Is there a gap in a qutrit chain with the moves 01 ↔ 10 and 12 ↔ 21?

Each site of an infinite chain has the states |0⟩, |1⟩, |2⟩, and H = Σhᵢ, where hᵢ acts on 2 consecutive sites as 3P₁ + P₂ + P₃, with orthogonal projectors on
P₁: 3|01⟩ − |10⟩
P₂: 3|12⟩ − 2|21⟩
P₃: the span of |02⟩, |20⟩
Bound Δ, the infimum of the positive spectrum over all finite defects and domain walls between zero-energy states.

All bounds are rounded outwards (lower ones down, upper ones up).

The moves conserve the counts N(1) and N(2). Up to period 3, the repeating patterns on which no term acts are 0, 1 and 2.

Upper bounds. H maps a finite defect in such patterns only to other shapes and positions of it, and any positive level among these is at least Δ (z is the Bloch phase per step, tried at ±1). A search of hundreds of defects for low levels gave these examples:
- …000 1 000… only hops, in steps of 1. On it 10H = 30 − 9z − 9z⁻¹. At z = 1 this is 6/5.
- …000 222… cannot move. On it H = 1.
- …111 2 111… only hops, in steps of 1. On it 13H = 13 − 6z − 6z⁻¹. At z = 1 this is 1/13.
- …222 111 000… reaches more than 1000 shapes. Keeping 3, 10, 40, 200, 1000 of them, always adding the narrowest neighbour (widths up to 4, 5, 6, 9, 14), and minimizing ⟨H²⟩/⟨H⟩, which ignores zero modes, gives Δ ≤ 1.13, 0.666, 0.268, 0.0475, 0.0363.

On 3 sites, h₁+h₂ splits the strings on which it acts into connected classes:
001 010 100 (and 1 more with this spectrum): [[27,−9,0], [−9,30,−9], [0,−9,3]]/10, eigenvalues 0, 21/10, 39/10
002 (and 3 more with this spectrum): 1
012 021 102: [[441,−60,−117], [−60,170,0], [−117,0,169]]/130, characteristic polynomial 65x³ − 390x² + 619x − 288, eigenvalues 0.892, 1.31, 3.80
020 (and 1 more with this spectrum): 2
112 121 211 (and 1 more with this spectrum): [[9,−6,0], [−6,13,−6], [0,−6,4]]/13, eigenvalues 0, 7/13, 19/13
120 201 210: [[220,0,−60], [0,481,−117], [−60,−117,79]]/130, characteristic polynomial 130x³ − 780x² + 1107x − 214, eigenvalues 0.229, 1.82, 3.95

Lower bounds. Let εₘ be the least nonzero level of m consecutive terms with open ends. Terms more than 1 apart commute, so their products are ≥ 0, and ‖h‖ ≤ 3. Squaring the block and adding its translates, as Knabe did, then gives Δ ≥ (mεₘ − 3)/(m − 1), which no length below makes positive. A semidefinite program also looks for a γ for which H² − γH splits into positive m-term pieces and positive distant products, so Δ ≥ γ.
m | largest matrix | εₘ ≥ | in the class of | unknowns in the program | γ | seconds
2 | 3 | 0.2287 | 120 | 4 | fails (≈ −0.18) | 0.02
3 | 6 | 0.0695 | 1120 | 30 | fails (≈ −0.015) | 0.04
4 | 10 | 0.0246 | 11120 | 170 | fails (≈ −0.0019) | 0.1
5 | 20 | 0.00963 | 111120 | 900 | none | 0.6
6 | 35 | 0.00397 | 1111120 | 4732 | none | 26
7 | 70 | 0.00169 | 11111120 | – | not run | 0.5

So Δ ≤ 0.0363, and none of these lower bounds is positive.